Ranking 4 shapes of H₆⁵⁺

Shape I: Sites 1–6 are fixed in the xy plane at (0,1), (0,3), (1,0), (1,2), (1,4) and (3,2), with x in units of 0.45 and y in units of 0.45√3.
Shape II: Sites 1–6 are fixed in the xy plane at (0,0), (0,2), (1,1), (3,1), (5,1) and (7,1), with x in units of 0.45 and y in units of 0.45√3.
Shape III: Sites 1–6 are fixed in the xy plane at (0,0), (1,1), (3,1), (5,1), (7,1) and (8,0), with x in units of 0.45 and y in units of 0.45√3.
Shape IV: Sites 1–6 are fixed in the xy plane at (0,2), (2,2), (3,1), (4,0), (6,0) and (7,1), with x in units of 0.45 and y in units of 0.45√3.
Each site holds a proton. An electron in ℝ³ has H = −½Δ − Σ Zᵢ/rᵢ in atomic units, Zᵢ being the 6 charges and rᵢ its distances to them. How do I, II, III and IV rank by the ground energy E, and by E + U with the nuclear repulsion U?

Bounds are rounded outwards (lower ones down, upper ones up). Differences and the percentage come from the printed bounds.

First, each one's point group, its repulsion, and the upper bound from an atomic orbital exp(−Zᵢrᵢ) on the best site:
I (C₂v): U = 5/0.9 + 5/√2.43 + 2/1.8 + 2/√5.67 + 1/√9.72 is in [11.0348, 11.0349]. Site 4 feels the potential 3/0.9 + 2/1.56 ≈ 4.62, and gives E ≤ −3.92.
II (C₂v): U = 5/0.9 + 3/√2.43 + 2/1.8 + 2/√5.67 + 1/2.7 + 2/√10.53 is in [10.4177, 10.4178]. Site 4 feels the potential 2/0.9 + 2/1.56 + 1/1.8 ≈ 4.06, and gives E ≤ −3.67.
III (C₂v): U = 5/0.9 + 2/√2.43 + 2/1.8 + 2/√5.67 + 1/2.7 + 2/√10.53 + 1/3.6 is in [10.0540, 10.0541]. Site 3 feels the potential 2/0.9 + 1/1.56 + 1/1.8 + 1/2.38 ≈ 3.84, and gives E ≤ −3.51.
IV (Cs): U = 5/0.9 + 3/√2.43 + 2/1.8 + 3/√5.67 + 1/√9.72 + 1/√10.53 is in [10.4799, 10.4800]. Site 3 feels the potential 2/0.9 + 2/1.56 + 1/1.8 ≈ 4.06, and gives E ≤ −3.67.

By Lieb's monotonicity theorem, E can't fall if none of the 15 distances shrinks.
E(IV) ≤ E(III): going from one to the other stretches R₁₅ from 3.12 to 3.24, R₁₆ from 3.24 to 3.6, R₂₅ from 2.38 to 2.7, R₂₆ from 2.38 to 3.24, R₃₅ from 1.56 to 1.8 and R₃₆ from 1.8 to 2.38.

Write E = −k²/2. Relative to −½Δ + k²/2, each k/rᵢ has the eigenvalue 1/n on the nth shell of Sturmians (hydrogen orbitals with exponent k) about its site. Raising these to 1/(N+1) past shell N can only strengthen the attraction, and dropping them only weaken it, so finite matrices enclose E (Birman–Schwinger). The table has these enclosures, and how many of the 6 pairs they order.
N | I | II | III | IV | by E | by E+U | time
2 | [−5.05, −3.45] | [−4.93, −3.17] | [−4.80, −2.92] | [−4.89, −3.15] | 0 | 0 | 50 ms
4 | [−4.70, −4.52] | [−4.46, −4.16] | [−4.23, −3.88] | [−4.41, −4.14] | 3 | 2 | 60 ms
6 | [−4.670, −4.638] | [−4.405, −4.346] | [−4.167, −4.099] | [−4.362, −4.313] | 5 | 6 | 0.1 s
8 | [−4.665, −4.652] | [−4.397, −4.377] | [−4.157, −4.133] | [−4.355, −4.337] | 6 | 6 | 0.4 s
10 | [−4.6627, −4.6562] | [−4.3938, −4.3846] | [−4.154, −4.142] | [−4.3519, −4.3435] | 6 | 6 | 1.4 s

With the best bounds above, the differences in E are II − I in [0.262, 0.279], IV − II in [0.032, 0.051] and III − IV in [0.189, 0.210]. So I < II < IV < III. The widest enclosure is 2.4% of the least difference between I and III, 0.5022. Despite a smaller U, II binds the electron better than IV. The differences in E + U are II − III in [0.111, 0.134], IV − II in [0.094, 0.113] and I − IV in [0.235, 0.251]. So III < II < IV < I.